Bosons with density-assisted hopping on the chain of linked triangles at filling 1/2

Each site of the infinite chain of linked triangles (each triangle has a base AA and a tip B, and a link joins each base to the next) holds any number of bosons, n = b†b. An A site (2/3 of all) has 1 tip bond, 1 base bond and 1 link bond, and a B site has 2 tip bonds.
H = −Σ_tip K_ij − Σ_base K_ij − ½ Σ_link K_ij + Σ u_i, with K_ij = b_i†b_j + 0.1b_i†(n_i + n_j)b_j + h.c. and u = (3/2)n(n − 1).
Bound e, the lowest energy per site at mean density ⟨n⟩ = 1/2.

Bounds and percentage ranges are rounded outwards (lower ends down, upper ends up). Gaps and other percentages come from the printed numbers.

Anderson's bound writes H as a sum of overlapping cluster Hamiltonians h, each at least its lowest level. A chemical potential handles the density: replacing u by v = u + 2n shifts e by 1. Each h conserves N = Σ n, so small N can be diagonalized (levels at or near the minimum are rounded down, to certified floors). For the tail of large N, h is bounded by a sum of one-site floors, since K_ij ≤ κ_i + κ_j with κ = 0.9n + 0.2n².
A tip bond, from A to B, has h = −K₁₂ + 0.4v₁ + ½v₂. On |0, 2⟩, |1, 1⟩, |2, 0⟩ it is [7/2, −1.1√2, 0; −1.1√2, 1.8, −1.1√2; 0, −1.1√2, 2.8]. For N = 0…2 the lowest levels are 0, −0.105, 0.159. For whole n the floor is 0.4n² − 0.7n ≥ 0.6n − 1 on A and 0.55n² − 0.65n ≥ 0.6n − 0.7 on B, so h ≥ 0.6N − 1.7, which is at least 0.1 from N = 3 on.
A base bond has h = −K₁₂ + 0.4(v₁ + v₂). On |1, 1⟩, |2, 0⟩ (symmetrized) it is [1.6, −2.2; −2.2, 2.8]. For N = 0…2 the lowest levels are 0, −0.2001, −0.08. For whole n the floor is 0.4n² − 0.7n ≥ 0.6n − 1 on each end, so h ≥ 0.6N − 2, which is at least −0.2 from N = 3 on.
A link bond has 1/2 times the h of a base bond.
So e ≥ −1 + 2/3 × (−0.105) + 1/3 × (−0.2001) + 1/3 × (−0.1001) ≥ −1.171.

For the star of bonds around an A site, let h be 0.7u + 1.15n at the centre, plus 0.455u + 0.755n − 0.91K for its tip neighbour, plus 0.19u + 0.33n − 0.5K for its base neighbour, plus 0.08u + 0.13n − 0.25K for its link neighbour. For N = 0…8 the lowest levels are 0, −0.257, −0.36, −0.3609, −0.259, −0.051, 0.263, 0.685, 1.214. For whole n the floor is 0.718n² − 1.394n ≥ 0.45n − 1.126 on the centre, 0.5005n² − 0.7465n ≥ 0.45n − 0.696 on one tip, 0.185n² − 0.405n ≥ 0.45n − 0.97 on one tip and 0.07n² − 0.215n ≥ 0.45n − 1.575 on one tip, so h ≥ 0.45N − 4.367, which is at least −0.317 from N = 9 on.
For the star of bonds around a B site, let h be 0.09u + 0.17n at the centre, plus the mean of 0.06u + 0.14n − 0.18K over its 2 tip neighbours. For N = 0…5 the lowest levels are 0, −0.0168, −0.011, 0.018, 0.074, 0.156. For whole n the floor is 0.099n² − 0.127n ≥ 0.09n − 0.118 on the centre and 0.027n² − 0.056n ≥ 0.09n − 0.195 on each of 2 tips, so h ≥ 0.09N − 0.508, which is at least 0.032 from N = 6 on.
The stars add up to H with u replaced by u + 1.68n, so e ≥ −0.84 + 2/3 × (−0.3609) + 1/3 × (−0.0168) ≥ −1.087.

Trial states bound e from above. The best Gutzwiller product of one-site states that was found has probabilities P(0), P(1), … ≈ 0.537, 0.396, 0.063, 0.004, <0.001, … with |⟨b⟩| = 0.71 on A, and 0.612, 0.346, 0.040, 0.002, <0.001, … with |⟨b⟩| = 0.64 on B. From its unrounded amplitudes, on-site energy 0.1973 and hopping −1.2026 give e ≤ −1.005. Products of clusters of 2 sites, holding 1/2 of the tip bonds and 1/2 of the link bonds, give −1.009. Matrix-product states of bond dimension 2, 4, 8 and 12 give −1.041, −1.046, −1.046 and −1.046.

In the table, a cluster's bonds first have equal weights within a class, each with its share of its ends. Then each u, n and bond gets its own weight. The chemical potential is optimized for every entry. Sectors up to the listed N (lower for a row's smaller clusters) are certified one by one, on symmetric states, which hold the lowest level by Perron–Frobenius. A double star is a bond and every bond that touches it. A star's rim is the bonds among its tips. 'With all neighbours' adds every adjacent site, and all bonds among them. A ball of radius 2 has the sites within two steps of one, and their bonds. An asterisk means that the tail's floor is reached, so a higher N could do better. Gaps from the reweighted bounds to −1.046 are relative to T = 1.18, the size of the hopping energy in the matrix-product state.
clusters | sites | N ≤ | states in the largest sector | e ≥ (equal) | e ≥ (reweighted) | gap | seconds
bonds | 2, 2, 2 | 24 | 25 | −1.170 | −1.167 | 10% | 0.2
triangles + link bonds | 3, 2 | 10 | 36 | −1.101 | −1.095* | 4.2% | 0.2
stars | 4, 3 | 8 | 165 | −1.089 | −1.085* | 3.3% | 0.4
stars with their rims | 4, 3 | 9 | 220 | −1.088 | −1.083 | 3.1% | 1
triangles with all neighbours | 5 | 11 | 693 | −1.068 | −1.068 | 1.9% | 0.8
double stars | 4, 5, 6 | 18 | 16852 | −1.073 | −1.067 | 1.8% | 7
bonds with all neighbours | 4, 5, 6 | 11 | 2184 | −1.074 | −1.067 | 1.8% | 2
balls of radius 2 | 7, 5 | 15 | 54264 | −1.065 | −1.059 | 1.1% | 56

Once averaged over the lattice's symmetries, a state has the same ⟨n⟩, ⟨u⟩ and ⟨K⟩ throughout each class, and reweighting exploits that. The optimum of the equally weighted balls of radius 2 has these uncertified averages (leaving out a cluster whose bonds' best weights are nearly 0, where any missing share lies):
part | averages | its best share of the class's u or K
α: 1 A site of degree 3 | ⟨n⟩ = 0.49, ⟨u⟩ = 0.120 | 0.37
β: 1 B site of degree 2 | ⟨n⟩ = 0.40, ⟨u⟩ = 0.067 | 0.65
γ: 1 A site of degree 3 | ⟨n⟩ = 0.50, ⟨u⟩ = 0.117 | 0.24
δ: 1 A site of degree 3 | ⟨n⟩ = 0.50, ⟨u⟩ = 0.115 | 0.27
ε: 1 A site of degree 1 | ⟨n⟩ = 0.41, ⟨u⟩ = 0.077 | 0.02
ζ: 1 B site of degree 2 | ⟨n⟩ = 0.41, ⟨u⟩ = 0.061 | 0.34
η: 1 A site of degree 2 | ⟨n⟩ = 0.51, ⟨u⟩ = 0.104 | 0.09
1 tip bond α–β | ⟨K⟩ = 0.91 | 0.39
1 base bond α–γ | ⟨K⟩ = 1.01 | 0.62
1 link bond α–δ | ⟨K⟩ = 0.88 | 0.75
1 tip bond β–γ | ⟨K⟩ = 0.91 | 0.25
1 link bond γ–ε | ⟨K⟩ = 0.90 | 0.24
1 tip bond δ–ζ | ⟨K⟩ = 0.91 | 0.28
1 base bond δ–η | ⟨K⟩ = 1.02 | 0.37
1 tip bond ζ–η | ⟨K⟩ = 0.92 | 0.07
After reweighting, ⟨u⟩ = 0.151 on A sites, ⟨u⟩ = 0.083 on B sites, ⟨K⟩ = 0.98 on tip bonds, ⟨K⟩ = 1.09 on base bonds and ⟨K⟩ = 1.02 on link bonds. Leaving the weights of n, of u or of the bonds unoptimized gives −1.064, −1.063 or −1.065. With all weights free, also making equivalent sites agree on every P(n) up to n = 4 adds nothing visible. Thus −1.059 ≤ e ≤ −1.046, and the Gutzwiller bound is too high by 3.4% to 4.6% of T.

With the hopping scaled by s, using reweighted bonds with all neighbours:
s | e ≥ | Gutzwiller e ≤ | its largest |⟨b⟩|
1/4 | −0.223 | −0.183 | 0.61
1/2 | −0.488 | −0.429 | 0.67
3/4 | −0.773 | −0.709 | 0.70
5/4 | −1.366 | −1.309 | 0.72
As e is concave in s, the true hopping energy at s = 1 is at least (−1.366 + 1.046)/0.25 = −1.28 and at most (−1.046 + 0.488)/0.5 = −1.116.